Extended Bose–Hubbard model on the zigzag chain at fixed chemical potential: moment bootstrap

Each site of the infinite zigzag chain (short bonds join i to i + 1, and long bonds i to i + 2) holds any number of bosons, n = b†b. A site has 2 short bonds and 2 long bonds.
H = −Σ_short (b_i†b_j + h.c.) − 0.1 Σ_long (b_i†b_j + h.c.) + ½ Σ_short n_i n_j + 0.05 Σ_long n_i n_j + (3/2) Σ n_i(n_i − 1) − 3 Σ n_i.
Bound e, the lowest energy per site over all particle numbers.

Bounds and proved ranges are rounded outwards (lower ends down, upper ends up). Gaps come from the rounded bounds.

For a first lower bound, dropping (b_i − b_j)†(b_i − b_j) ≥ 0 and n_i n_j ≥ 0 from every bond leaves (3/2)n(n − 1) − 5.2n on each site. For n = 0, 1, 2, … this convex function starts 0, −5.2, −7.4, −6.6, −2.8, so e ≥ −7.4.

Trial states give the upper bounds −4.051 from a mean-field product with ⟨n⟩ = 1.48 and |⟨b⟩| = 1.13; −4.199 from a product of clusters of 4 sites; −4.251, −4.287, −4.291 and −4.291 from matrix-product states of bond dimension 2, 4, 8 and 12.

The bootstrap works with the moments of a large periodic lattice's ground state, which stays a ground state when averaged over the space group, complex conjugation and the global phase. Let 1 be a neighbour of site 0 across a short bond and 2 be a neighbour across a long bond, and average over the choices. Then
e = −3⟨n⟩ + (3/2)⟨b†²b²⟩ − 2⟨b₀†b₁⟩ − 0.2⟨b₀†b₂⟩ + ½⟨n₀n₁⟩ + 0.05⟨n₀n₂⟩.
Minimizing this under constraints that the ground state obeys gives a lower bound. For any operators O, the matrix ⟨O†O′⟩ is positive (positivity), and ⟨[H, O]⟩ = 0 (stationarity). As no O can lower the energy, the matrix G(O, O′) = ½⟨O†[H, O′] + O′†[H, O]⟩ is positive too (stability). For example,
G(b, b) = 3⟨n⟩ − 3⟨b†²b²⟩ + 2⟨b₀†b₁⟩ + 0.2⟨b₀†b₂⟩ − ⟨n₀n₁⟩ − 0.1⟨n₀n₂⟩
G(b†, b†) = −3 + 4.1⟨n⟩ + 3⟨b†²b²⟩ − 2⟨b₀†b₁⟩ − 0.2⟨b₀†b₂⟩ + ⟨n₀n₁⟩ + 0.1⟨n₀n₂⟩
G(n, n) = 2⟨b₀†b₁⟩ + 0.2⟨b₀†b₂⟩
G(b², b²) = 3⟨b†²b²⟩ − 6⟨b†³b³⟩ + 4⟨b₀†²b₀b₁⟩ + 0.4⟨b₀†²b₀b₂⟩ − 2⟨b₀†²b₁†b₀²b₁⟩ − 0.2⟨b₀†²b₂†b₀²b₂⟩
G(b†b², b†b²) = −6⟨b†³b³⟩ − 3⟨b†⁴b⁴⟩ + 4⟨b₀†²b₀b₁⟩ + 0.4⟨b₀†²b₀b₂⟩ − ⟨b₀†²b₁†b₀²b₁⟩ − 0.1⟨b₀†²b₂†b₀²b₂⟩ + 2⟨b₀†³b₀²b₁⟩ + 0.2⟨b₀†³b₀²b₂⟩ − ⟨b₀†³b₁†b₀³b₁⟩ − 0.1⟨b₀†³b₂†b₀³b₂⟩
G(b†², b†²) = −6 + 28.4⟨n⟩ + 33⟨b†²b²⟩ + 6⟨b†³b³⟩ − 8⟨b₀†b₁⟩ − 0.8⟨b₀†b₂⟩ + 8⟨n₀n₁⟩ + 0.8⟨n₀n₂⟩ − 4⟨b₀†²b₀b₁⟩ − 0.4⟨b₀†²b₀b₂⟩ + 2⟨b₀†²b₁†b₀²b₁⟩ + 0.2⟨b₀†²b₂†b₀²b₂⟩
G(b, b†b²) = −3⟨b†³b³⟩ + 2⟨b₀†²b₀b₁⟩ + 0.2⟨b₀†²b₀b₂⟩ − ⟨b₀†²b₁†b₀²b₁⟩ − 0.1⟨b₀†²b₂†b₀²b₂⟩

The first rung is positivity for the operators 1, b₀², b₀³, and b, b† and n on site 0 and its 4 neighbours. Later rungs add stationarity and stability, which grow with the moments in use, and these groups of operators with their adjoints (not counting any that the first rung has):
hops (8 operators): b_i†b_j, n_j on bonds at site 0
far (48 operators): b within seven steps
two-step (20 operators): b_i†b_k for two-step paths that contain site 0, other than the hops
cubics (42 operators): b_i, n_i b_i, n_i b_j, b_i†b_j² on the hops' bonds
pairs (17 operators): b_i², b_i b_j there
quartics (25 operators): b_i†²b_i², b_i†²b_i b_j, n_i n_j there
integers: ⟨O†(n₀ − m)(n₀ − m − 1)O′⟩ is positive, for m = 0…3 and O of degree 2 or less
Each dual certificate is checked in interval arithmetic. Its residual is controlled by a priori bounds ⟨b†ᵏbᵏ⟩ ≤ 2.8, 4.8, 6.8, 7.7, … for k = 1, 2, …, which follow from G(bᵏ, bᵏ) ≥ 0.

Each row keeps the earlier constraints. Where there was a choice, the first column shows the gap that each candidate would leave, and the best was taken. Gaps to −4.291 are relative to the size of the best trial state's hopping energy, which is 2.97.
gap if added | added | moments | largest matrix | e ≥ | gap | seconds (other candidates excluded)
– | first rung | 11 | 6 | −5.475 | 40% | 0.02
– | stationarity and stability | 29 | 6 | −5.475 | 40% | 0.02
hops 6.9%, far 40%, two-step 8.2%, cubics 9.6%, pairs 40%, quartics 34%, integers 32% | hops | 116 | 14 | −4.495 | 6.9% | 0.07
far 6.9%, two-step 5.2%, cubics 4.2%, pairs 4.7%, quartics 3.6%, integers 6.9% | quartics | 272 | 39 | −4.398 | 3.6% | 0.2
far 3.6%, two-step 2.5%, cubics 3.3%, pairs 3.6%, integers 3.6% | two-step | 399 | 59 | −4.364 | 2.5% | 0.4
far 2.4%, cubics 2.1%, pairs 2.4%, integers 2.4% | cubics | 775 | 59 | −4.354 | 2.1% | 1
far 1.4%, pairs 2.1%, integers 2.1% | far | 2027 | 59 | −4.334 | 1.4% | 11
pairs 1.4%, integers 1.4% | integers | 2043 | 59 | −4.334 | 1.4% | 12
– | pairs | 2044 | 59 | −4.333 | 1.4% | 12
The last rung has 166 stationarity equations. Its gap is 3.1% without stability, 2.3% without cubics, 2.2% without quartics, 2.1% without far, 2.0% without two-step, 1.8% without hops, 1.5% without stationarity and still 1.4% without integers or without pairs.

Some optimal moments of the first and last rungs follow. They are uncertified, and quantities at an optimum use their unrounded values. Extremizing a moment on the last rung, with the energy held below the best trial state's, proves a range for it. A dash marks a first-rung moment that isn't in e, or a range that wasn't calculated.
moment | first rung | last rung | proved range
⟨n⟩ | 1.63 | 1.51 | 1.41 to 1.60
⟨b†²b²⟩ | 1.04 | 1.35 | 1.14 to 1.57
⟨b₀†b₁⟩ | 1.63 | 1.36 | 1.26 to 1.45
⟨b₀†b₂⟩ | 1.634 | 1.249 | –
⟨n₀n₁⟩ | 2.670 | 2.059 | –
⟨b†³b³⟩ | – | 0.623 | –
At the last optimum, G(b, b†b²)² ≤ G(b, b) G(b†b², b†b²) reads 0.266² ≤ 1.17 × 2.06. The density is strictly between 1 and 2, which excludes a Mott insulator of integer filling. In all, −4.333 ≤ e ≤ −4.291. Fitted to the last rung's moments, the operator A ≈ b₀ + 0.39n₀b₀ − 0.75 Σ_short b_j + 0.35 Σ_long b_j + 0.041n₀ Σ_short b_j − 0.049n₀ Σ_long b_j − 0.28 Σ_short n_j b_j + 0.0063 Σ_long n_j b_j has ⟨A†A⟩ = 0.0046 before rounding, against 1.5 for its first term alone, so its square is a nearly tight constraint.

With stationarity, stability, hops, quartics and two-step added, at other chemical potentials:
coefficient of Σ n | e ≥ | trial state's e | ⟨n⟩
−3/2 | −2.382 | −2.320 | 0.95 to 1.25
−9/4 | −3.301 | −3.234 | 1.14 to 1.44
−15/4 | −5.568 | −5.490 | 1.52 to 1.82
−9/2 | −6.912 | −6.830 | 1.71 to 2.00